Moment hierarchy for the spin-1/2 anisotropic XY model on a 2/9-depleted kagome lattice, J = (1, 1, 1), η = 0.25

Spins 1/2 with Pauli matrices X, Y, Z sit on an infinite kagome lattice with 2/9 of its sites removed. Its 2D cell has seven sites (A, B1 to B4, C1, C2), and C1(0,1) is C1 shifted by (0,1) cells. Each cell's ten bonds form three symmetry classes:
class 1, J₁ = 1: A–B1, A–B2, A–B3, A–B4 (making four-arm stars)
class 2, J₂ = 1: B1–C1, B2–C2, B3–C1(0,1), B4–C2(1,−1) (making three-site paths)
class 3, J₃ = 1: B1–B2, B3–B4 (making dimers)
H = Σ J (XᵢXⱼ + η YᵢYⱼ) counts each bond once, with η = 0.25. Bound the ground-state energy per site, e.

Bounds and proved ranges are rounded outwards (lower ends down, upper ends up). Gaps and percentages come from the printed numbers.

Let x₁, x₂, x₃ be the means of ⟨XX⟩ over each class and y₁, y₂, y₃ those of ⟨YY⟩ over each class. Then e = (4/7)x₁ + (4/7)x₂ + (2/7)x₃ + (1/7)y₁ + (1/7)y₂ + (1/14)y₃. One bond splits into blocks with ZZ = −1 and 1, with levels −1.25, 1.25, −0.75, 0.75. Term by term, e ≥ −(10/7) × 1.25 > −1.7858.

Any state bounds e from above. These repeat a unit along the given cell vectors, perhaps with commuting or disjoint gates on top, so that interval arithmetic can evaluate them on the infinite lattice.
optimized unit | repeated by | e ≤
seven unentangled spins | (1,0) (0,1) | −0.8652
seven spins with 10 commuting gates exp(−iθSᶻSᶻ), one a bond, in local axes | (1,0) (0,1) | −0.8821
one 14-site cluster | (1,0) (1,−2) | −0.8839
two 14-site clusters joined by four 4-site and one 2-site gate | (2,0) (1,−2) | −0.8888

The matrix ⟨P†Q⟩ over any list of operators is positive semidefinite in every state. A ground state averaged over symmetries keeps its energy, so entries can be equated under translations and 4 point operations, and many vanish or coincide by spin symmetries and time reversal. Optimizing over the remaining entries, or moments, is a semidefinite program, whose dual certificate is verified in interval arithmetic. Lists are centred on A, B1 and C1, with 1 included, and reach is the sum of an operator's sites' distances from the centre, in bonds. For example, with A, B1, B2, B3 as sites 0 to 3, the matrix's real part includes
P \ Q | X₀ | X₁ | X₂ | iZ₀Y₂ | iZ₀Y₃
X₀ | 1 | x₁ | x₁ | y₁ | y₁
X₁ | x₁ | 1 | x₃ | 0 | 0
X₂ | x₁ | x₃ | 1 | −⟨Z₀Z₂⟩ | 0
iZ₀Y₂ | y₁ | 0 | −⟨Z₀Z₂⟩ | 1 | ⟨Y₂Y₃⟩
iZ₀Y₃ | y₁ | 0 | 0 | ⟨Y₂Y₃⟩ | 1

rung | operators added (how many at each centre) | moments | e ≥ | relative gap to −0.8888 | seconds
1 | X, Y, Z to reach 1 (15+12+9); H's own bond strings to reach 1 (8+6+4) | 24 | −1.0441 | 17% | <0.1
2 | X, Y, Z to reach 3 (39+39+39); H's own bond strings to reach 5 (28+28+28) | 319 | −0.9213 | 3.7% | 0.1
3 | other Pauli strings on bonds to reach 3 (70+56+42) | 638 | −0.9135 | 2.8% | 0.3
4 | products of spins two steps apart to reach 2 (72+54+45) | 1193 | −0.9103 | 2.4% | 1
5 | three-spin products to reach 2 (162+81+27) | 1361 | −0.9017 | 1.5% | 2
6 | H's own bond strings to reach 7 (44+44+44); three-spin products to reach 5 (378+297+189) | 4444 | −0.8992 | 1.2% | 25
Three-spin products live on connected triples.

Starting from rung 5's −0.9017, each group of operators is either dropped or extended by one shell, and the extensions' gains were used to choose rung 6:
operators | e ≥ if dropped | next reach (how many) | moments | e ≥ if extended
X, Y, Z | −0.9027 | 4 (63+60+57) | 2090 | −0.9017
H's own bond strings | −0.9041 | 6 (28+30+32) | 1434 | −0.9016
other Pauli strings on bonds | −0.9033 | 4 (70+63+56) | 1482 | −0.9017
products of spins two steps apart | −0.9023 | 3 (108+81+45) | 1634 | −0.9016
three-spin products | −0.9103 | 3 (270+189+135) | 1718 | −0.9001
Dropping three-spin products costs most, 0.0086 or 67% of that rung's gap. Of the extensions that were run, that of three-spin products gains most, 0.0016 or 12% of that rung's gap.

Rung 6 raises the −1.7858 found by hand to −0.8992, with a separate certificate that isn't printed. So −0.8992 ≤ e ≤ −0.8888, which is 0.0236 to 0.0340 below the unentangled state's −0.8652. Diagonalizing 14 sites with periods (1,0) (1,−2) gives an uncertified −0.8958. Minimizing and maximizing a mean under rung 5 and e ≤ −0.8888 bounds it too.
symmetry-averaged mean | rung 6, uncertified | best trial state | proved range
x₁ | −0.311 | −0.276 | −0.876 to −0.023
x₂ | −0.945 | −0.958 | −0.988 to −0.857
x₃ | −0.367 | −0.435 | not run
y₁ | −0.232 | −0.165 | not run
y₂ | −0.281 | −0.213 | not run
y₃ | −0.048 | −0.073 | −0.289 to 0.176
XX on A–C1 (2 steps) | 0.269 | not run | −0.005 to 0.847
XX on A–B1(0,1) (3 steps) | −0.268 | not run | −0.883 to 0.104
XX on A–A(0,1) (4 steps) | −0.420 | not run | −0.973 to 0.988
XX on A–B2(0,1) (4 steps) | 0.013 | not run | not run

At other values of η, rung 5 and a state with commuting gates, its repeating unit and angles chosen afresh for each row, give these bounds, beside some of the rung's uncertified means:
η | e ≥ | e ≤ | relative gap | y₁ | y₂ | y₃ | XX on A–C1
−0.35 | −0.9709 | −0.9160 | 6.0% | 0.45 | 0.50 | 0.36 | 0.20
−0.15 | −0.8774 | −0.8675 | 1.1% | 0.20 | 0.23 | 0.12 | 0.29
0.05 | −0.8592 | −0.8582 | 0.12% | −0.06 | −0.07 | −0.02 | 0.33
0.45 | −0.9840 | −0.9289 | 5.9% | −0.32 | −0.47 | −0.10 | 0.25
0.65 | −1.0896 | −0.9983 | 9.1% | −0.35 | −0.57 | −0.15 | 0.24
1.05 | −1.3367 | −1.1956 | 12% | −0.36 | −0.70 | −0.21 | 0.21